Symmetry sectors of the t–J model on an open chain of four sites

The bonds ⟨ij⟩ are 1–2, 2–3, 3–4. N electrons, at most one to a site, hop with amplitude −t and interact by Σ J(Sᵢ·Sⱼ − nᵢnⱼ/4). Enclose the lowest eigenvalue E₀, and find its symmetry, for
  (a) N = 2; t = 3; J = 2
  (b) N = 2; t = 2; J = 1
  (c) N = 2; t = 2 on 2–3 and 3 elsewhere; J = 1 on 2–3 and 2 elsewhere
  (d) N = 2; t = 1; J = 6

Bounds are rounded outwards (lower ones down, upper ones up), and the distance from E₀ to the levels of any other sector is rounded down.

(a) Label an empty site 0, and order the creation operators by site, ↑ before ↓. A symmetry relabels them, and reordering gives a sign. Take Sᶻ = 0, which every multiplet has. Split the 12 states by their signs under the site swap (1 4)(2 3) and ↑ ↔ ↓. In a sector, the amplitudes of a few configurations fix the rest, and each row below gives Hψ at one of them.

Sector (+ +), on ↑↓00, ↑0↓0: [[0, −3], [−3, 0]]. Each diagonal entry, less the sizes of the rest of its row, gives the start of a Gershgorin disc: −3, −3. So no level is below −3.

Sector (+ −), on ↑↓00, ↑0↓0, ↑00↓, 0↑↓0: [[−2, −3, 0, 0], [−3, 0, −3, −3], [0, −6, 0, 0], [0, −6, 0, −2]]. Its characteristic polynomial is x⁴ + 4x³ − 41x² − 126x − 72 = (x + 2)(x³ + 2x² − 45x − 36). At x = −7.42 − u, x³ + 2x² − 45x − 36 is −(u³ + 20.26u² + 90.4892u + 0.505…), which has no zero for u ≥ 0, and at x = −7.41 it has the other sign, about 0.40. The factor x + 2 vanishes at −2. So the lowest root lies between −7.42 and −7.41.

Sector (− +), on ↑↓00, ↑0↓0, ↑00↓, 0↑↓0: [[0, −3, 0, 0], [−3, 0, −3, −3], [0, −6, 0, 0], [0, −6, 0, 0]]. Its polynomial is x⁴ − 45x² = x²(x² − 45). The lowest root is −3√5 ≈ −6.7082.

Sector (− −), on ↑↓00, ↑0↓0: [[−2, −3], [−3, 0]]. Gershgorin's discs start at −5, −3. So no level is below −5.

So −7.42 ≤ E₀ ≤ −7.41, in sector (+ −). Every level of the other sectors is at least 0.70 higher. Under ↑ ↔ ↓, total spin S has the sign (−1)^(N/2 − S), and only S = 0 and 1 occur. The spin is 0.

(b) Split the 12 states by their signs under the site swap (1 4)(2 3) and ↑ ↔ ↓.

Sector (+ +), on ↑↓00, ↑0↓0: [[0, −2], [−2, 0]]. Gershgorin's discs start at −2, −2. So no level is below −2.

Sector (+ −), on ↑↓00, ↑0↓0, ↑00↓, 0↑↓0: [[−1, −2, 0, 0], [−2, 0, −2, −2], [0, −4, 0, 0], [0, −4, 0, −1]]. Its polynomial is x⁴ + 2x³ − 19x² − 28x − 8 = (x + 1)(x³ + x² − 20x − 8). At x = −4.82 − u, x³ + x² − 20x − 8 is −(u³ + 13.46u² + 40.0572u + 0.347…), and at x = −4.81 it is about 0.051. The factor x + 1 vanishes at −1. So the lowest root lies between −4.82 and −4.81.

Sector (− +), on ↑↓00, ↑0↓0, ↑00↓, 0↑↓0: [[0, −2, 0, 0], [−2, 0, −2, −2], [0, −4, 0, 0], [0, −4, 0, 0]]. Its polynomial is x⁴ − 20x² = x²(x² − 20). The lowest root is −2√5 ≈ −4.4721.

Sector (− −), on ↑↓00, ↑0↓0: [[−1, −2], [−2, 0]]. Gershgorin's discs start at −3, −2. So no level is below −3.

So −4.82 ≤ E₀ ≤ −4.81, in sector (+ −). Every level of the other sectors is at least 0.33 higher. The spin is 0.

(c) Split the 12 states by their signs under the site swap (1 4)(2 3) and ↑ ↔ ↓.

Sector (+ +), on ↑↓00, ↑0↓0: [[0, −2], [−2, 0]]. Gershgorin's discs start at −2, −2. So no level is below −2.

Sector (+ −), on ↑↓00, ↑0↓0, ↑00↓, 0↑↓0: [[−2, −2, 0, 0], [−2, 0, −3, −3], [0, −6, 0, 0], [0, −6, 0, −1]]. Its polynomial is x⁴ + 3x³ − 38x² − 94x − 36. At x = −6.7 − u, it is u⁴ + 23.8u³ + 171.04u² + 383.842u + 0.8031, and at x = −6.69 it is about −3.02. So the lowest root lies between −6.7 and −6.69.

Sector (− +), on ↑↓00, ↑0↓0, ↑00↓, 0↑↓0: [[0, −2, 0, 0], [−2, 0, −3, −3], [0, −6, 0, 0], [0, −6, 0, 0]]. Its polynomial is x⁴ − 40x² = x²(x² − 40). The lowest root is −2√10 ≈ −6.3246.

Sector (− −), on ↑↓00, ↑0↓0: [[−2, −2], [−2, 0]]. Gershgorin's discs start at −4, −2. So no level is below −4.

So −6.7 ≤ E₀ ≤ −6.69, in sector (+ −). Every level of the other sectors is at least 0.36 higher. The spin is 0.

(d) Split the 12 states by their signs under the site swap (1 4)(2 3) and ↑ ↔ ↓.

Sector (+ +), on ↑↓00, ↑0↓0: [[0, −1], [−1, 0]]. Gershgorin's discs start at −1, −1. So no level is below −1.

Sector (+ −), on ↑↓00, ↑0↓0, ↑00↓, 0↑↓0: [[−6, −1, 0, 0], [−1, 0, −1, −1], [0, −2, 0, 0], [0, −2, 0, −6]]. Its polynomial is x⁴ + 12x³ + 31x² − 42x − 72 = (x + 6)(x³ + 6x² − 5x − 12). At x = −6.49 − u, x³ + 6x² − 5x − 12 is −(u³ + 13.47u² + 43.4803u + 0.188…), and at x = −6.48 it is about 0.24. The factor x + 6 vanishes at −6. So the lowest root lies between −6.49 and −6.48.

Sector (− +), on ↑↓00, ↑0↓0, ↑00↓, 0↑↓0: [[0, −1, 0, 0], [−1, 0, −1, −1], [0, −2, 0, 0], [0, −2, 0, 0]]. Gershgorin's discs start at −1, −3, −2, −2. So no level is below −3.

Sector (− −), on ↑↓00, ↑0↓0: [[−6, −1], [−1, 0]]. Its polynomial is x² + 6x − 1. The lowest root is −3 − √10 ≈ −6.1623.

So −6.49 ≤ E₀ ≤ −6.48, in sector (+ −). Every level of the other sectors is at least 0.31 higher. The spin is 0.